Tangent bounds for a 3D quantum dot with 11 electrons (7 up, 4 down) at coupling 1/4

In the 3D continuum and in oscillator units, 11 electrons (7 up, 4 down) have H = Σ (pᵢ² + rᵢ²)/2 + Σ 1/(4rᵢⱼ), with 55 pairs. Bound the lowest energy E.

Final and intermediate bounds are rounded outwards (lower ones down, upper ones up), with their coefficients rounded in the safe direction. Gaps come from the printed bounds.

1. No repulsion. The shells hold 1, 3, 3 up and 1, 3 down, with twelve quanta in all, so E ≥ 12 + 33/2 = 28.5.

2. One tangent. 1/r is convex in r², so 1/r ≥ 3/(2d) − r²/(2d³) for any d > 0, which leaves a solvable oscillator. The sum of rᵢⱼ² is the particle number times the sum of squared distances from the centre of mass, so only the relative modes soften, to a frequency Ω. Here Ω² = 1 − 2.75/d³ and the constant is 20.625/d. Filling shells, the relative modes give at least 27Ω. At and near the optimized d:
d = 2.2: Ω = √(1 − 2.75/2.2³) ≥ 0.8612 and E ≥ 3/2 + 27·0.8612 + 20.625/2.2 ≥ 34.127
d = 2.45: Ω = √(1 − 2.75/2.45³) ≥ 0.9016 and E ≥ 3/2 + 27·0.9016 + 20.625/2.45 ≥ 34.261
d = 3.1: Ω = √(1 − 2.75/3.1³) ≥ 0.9527 and E ≥ 3/2 + 27·0.9527 + 20.625/3.1 ≥ 33.876

3. A tangent for each kind of pair. Take d = 2.37 for the 28 ↑↓ pairs, 2.6 for the 21 ↑↑ pairs and 2.4 for the six ↓↓ pairs.
The ↑ and ↓ clouds oscillate against each other at √(1 − 2.75/2.37³) ≥ 0.8907.
Within ↑ there are at least 18 quanta with zero-point motion, at √(1 − 1.75/2.6³ − 1/2.37³) ≥ 0.9084.
Within ↓ there are at least 15/2 quanta with zero-point motion, at √(1 − 1/2.4³ − 1.75/2.37³) ≥ 0.8923.
E ≥ 3/2 + (3/2)·0.8907 + 18·0.9084 + (15/2)·0.8923 + 10.5/2.37 + 7.875/2.6 + 2.25/2.4 ≥ 34.276.

4. Onsager's smearing. Smear each electron over a ball of radius 0.45R, which can only lower the repulsion, and add an opposite ball of charge 11 and radius R at their centre of mass. The field's energy is positive, a ball's own is 0.6Q²/radius, and the big one's potential at a distance s is at least 11(3R² − s²)/(2R³). So Σ 1/rᵢⱼ ≥ C/R − Σ rᵢⱼ²/(2R³), with C = 1.5·11² − 0.3·11²·0.45² − 0.6·11² − 0.6·11/0.45 ≥ 86.88, where step 2 had 82.5.
R = 2.4: Ω = √(1 − 2.75/2.4³) ≥ 0.8950 and E ≥ 3/2 + 27·0.8950 + 21.72/2.4 = 34.715

5. A determinant. Fill the unit oscillator's orbitals, labelled by Cartesian quanta: (0,0,0) (1,0,0) (0,1,0) (0,0,1) (1,1,0) (1,0,1) (0,1,1) for spin up; (0,0,0) (1,0,0) (0,1,0) (0,0,1) for spin down. The pair distribution follows from the form factors ⟨a|e^(ik·r)|b⟩, quoted without e^(−x/2), where x = k²/2. Each mode contributes the Laguerre polynomial Lₙ(y) on the diagonal, and the squared modulus (m!/n!)y^(n−m)[Lₘ^(n−m)(y)]² between m < n quanta, with y half the square of that component of k.
Averaged over directions, the square of the diagonal form factors' sum is 121 − 88x + 20.4x² − 1.6x³ + x⁴/21.
Exchange removes the sum of all squared moduli, 7 + 2.2x² − 2x³/35 + x⁴/21 (spin up) and 4 + x² (spin down).
Halving the rest, Σ⟨e^(ik·rᵢⱼ)⟩ = (55 − 44x + 8.6x² − 27x³/35)e^(−x). By Fourier transformation, xʲe^(−x) adds to ⟨rˢ⟩ the Gaussian's value times (−s/2)(1 − s/2)…(j − 1 − s/2).
In Σ⟨1/rᵢⱼ⟩ the powers of x count as 1, 1/2, 3/4, 15/8 times √(2/π), which gives (55 − 22 + 6.45 − 81/56)·√(2/π) ≤ 30.323.
No particle can lose a quantum, so the centre of mass is in its ground state, and the relative motion has the oscillator energy 12 + 15 = 27, half of it kinetic.

6. The upper bound. Stretching only the relative coordinates by t gives ⟨H⟩ ≤ 3/2 + 27/(2t²) + 27t²/2 + 7.5808/t. At t = 1.07, E ≤ 35.833.

Result: 34.715 ≤ E ≤ 35.833. Relative to the trial energy's rise above step 1, 7.333, the gaps are 21.4% (one tangent), 21.2% (tangents by spin) and 15.2% (Onsager). The trial state's pairs have an rms distance of 1.07·√(11·27/55) ≈ 2.49 and a mean 1/r of 0.515, where step 2's tangent at d = 2.45 credits them with 0.401.

The smearing and the same determinant at other couplings, with gaps relative to the upper bound's rise above 57/2:
Coupling 0.05: 29.7713 ≤ 3/2 + 27·√(1 − 0.55/2.3³) + 4.344/2.3 ≤ E ≤ 3/2 + (27/2)(1.014² + 1/1.014²) + 1.51615/1.014 ≤ 30.0057, a gap of 15.6%
Coupling 0.15: 32.2708 ≤ 3/2 + 27·√(1 − 1.65/2.34³) + 13.032/2.34 ≤ E ≤ 3/2 + (27/2)(1.04² + 1/1.04²) + 4.54845/1.04 ≤ 32.9567, a gap of 15.4%
Coupling 0.375: 37.700 ≤ 3/2 + 27·√(1 − 4.125/2.46³) + 32.58/2.46 ≤ E ≤ 3/2 + (27/2)(1.1² + 1/1.1²) + 11.371125/1.1 ≤ 39.330, a gap of 15.1%
Coupling 0.625: 43.452 ≤ 3/2 + 27·√(1 − 6.875/2.6³) + 54.3/2.6 ≤ E ≤ 3/2 + (27/2)(1.16² + 1/1.16²) + 18.951875/1.16 ≤ 46.037, a gap of 14.7%
Coupling 1.25: 56.809 ≤ 3/2 + 27·√(1 − 13.75/2.84³) + 108.6/2.84 ≤ E ≤ 3/2 + (27/2)(1.3² + 1/1.3²) + 37.90375/1.3 ≤ 61.460, a gap of 14.1%